Ground state of 9 particles with the Yukawa repulsion exp(−2r)/r on an open cylinder

9 identical classical particles lie on the cylinder ρ = 1, 0 ≤ z ≤ 8 (ρ is the distance from the z axis). Each of the 36 pairs adds v = exp(−2r)/r, with r the straight-line distance. Enclose the lowest energy E₀ over all configurations.

Bounds are rounded outwards (lower ones down, upper ones up). Gaps come from the printed bounds, and shares of the gap are rounded so that they add up.

The tangent in r² at r = 6.18 gives v ≥ 5.3271×10⁻⁶ − 1.2132×10⁻⁷r² (rounded outwards). All points lie in a ball of squared radius 17, so Σ_pairs r² ≤ 1377, and E₀ ≥ 2×10⁻⁵. A regular 9-gon at ρ = 1 has the distances 0.684, 1.286, 1.732, 1.97. Unrounded, they give v = 0.372, 0.0595, 0.0181, 0.00988, so E₀ ≤ 4.14.

The best of 600 numerical descents (point group C2), with its particles grouped by place on the meridian, and with distances and energies from the unrounded positions:
particles | ρ | z | azimuths φ (°) | nearest r | Σv within
2 | 1 | 0 | 0 165 | 1.982 | 0.009581
1 | 1 | 1.828 | 261 | 2.166 | 0
1 | 1 | 2.741 | 102 | 2.166 | 0
1 | 1 | 4 | 325 | 2.249 | 0
1 | 1 | 5.259 | 188 | 2.166 | 0
1 | 1 | 6.172 | 29 | 2.166 | 0
2 | 1 | 8 | 125 290 | 1.982 | 0.009581
Pairs between rows add 0.048290. The total, verified and rounded up, gives E₀ ≤ 0.06746.

Let K(x, x′) = Σ_m K_m(s, s′) cos m(φ − φ′), s being the place on the meridian. If each K_m is a positive semidefinite form in a few functions of s, then Σ_ij K, with i = j included, is a sum of squares. Subtracting it and sharing the one-body terms among the pairs gives E₀ ≥ 36 min [v − 2K(x, x′) + W(x) + W(x′)] with W = −K(x, x)/8. With functions adapted to the trial configuration above, a semidefinite program picks K at sampled positions, and the minimum is then bounded rigorously on small cells that cover all positions. Its dual, the relaxed optimum, is a pair distribution that no configuration need have. The table gives its (uncertified) particle count and mean z in zones cut midway between the rows above, omitting zones with under 0.01 and merging neighbours whose means nearly coincide. Gaps are relative to 9a|v′(a)| = 0.289, with a = 2.17 the median nearest distance.
functions for m = 0, 1, … | relaxed optimum | lower bound | gap | seconds
4 1 | 2.16 at 0.06, 0.89 at 2.18, 1.4 at 2.66, 0.03 at 3.99, 2.32 at 5.54, 2.2 at 7.94 | 0.0095 | 20% | 7.3
6 3 | 1.8 at 0.03, 0.71 at 1.37, 1.91 at 2.84, 0.15 at 4.01, 1.92 at 5.14, 0.71 at 6.63, 1.8 at 7.97 | 0.0482 | 6.7% | 6.0
8 6 3 | 1.85 at 0.01, 1.59 at 1.9, 0.32 at 2.91, 1.47 at 3.99, 0.35 at 5.12, 1.57 at 6.1, 1.85 at 7.99 | 0.06349 | 1.4% | 8.0
10 9 7 4 | 1.94 at ≈0, 1.27 at 1.91, 0.6 at 2.66, 1.37 at 3.99, 0.67 at 5.35, 1.21 at 6.1, 1.94 at 8 | 0.06552 | 0.67% | 6.9
13 12 11 9 7 2 | 1.97 at ≈0, 1.36 at 1.97, 0.51 at 2.92, 1.31 at 4, 0.53 at 5.1, 1.35 at 6.03, 1.97 at 8 | 0.06652 | 0.33% | 13

Of the best kernel's gap of 0.00094 (with shares from unrounded values), 46% is the trial's Σ_ij K, led by m = 3 (16%), m = 1 (13%), m = 2 (9%) and m = 0 (6%). Passing from sampled positions to whole cells loses 10%, and the rest is pairs above the minimum.

The number n of particles with 3.25 < z < 4.75 is 1 in the trial and 1.75 in the best kernel's relaxed optimum. Adding up the table's zones by their means would give 1.31, but the cut runs through a zone. Once n is fixed, pairs with two, one or no particles there can have separate minima. For n = 1 a new kernel gives 8 × 0.00183841 + 28 × 0.0018502 ≥ 0.06651. One more kernel is made for n = 0 and one for n = 2 to 9 together (57 s in all), and each n takes the best bound from any kernel, the earlier ones included:
n | E, at least
0 | 0.06738
1 | 0.06652
2 | 0.06654
3 | 0.06726
4 to 9 | 0.06812
Bounds above 0.06746 rule out all but n = 0 to 3 for a ground state. In all, 0.06652 ≤ E₀ ≤ 0.06746, a gap of 0.33% against the tangent's 23%.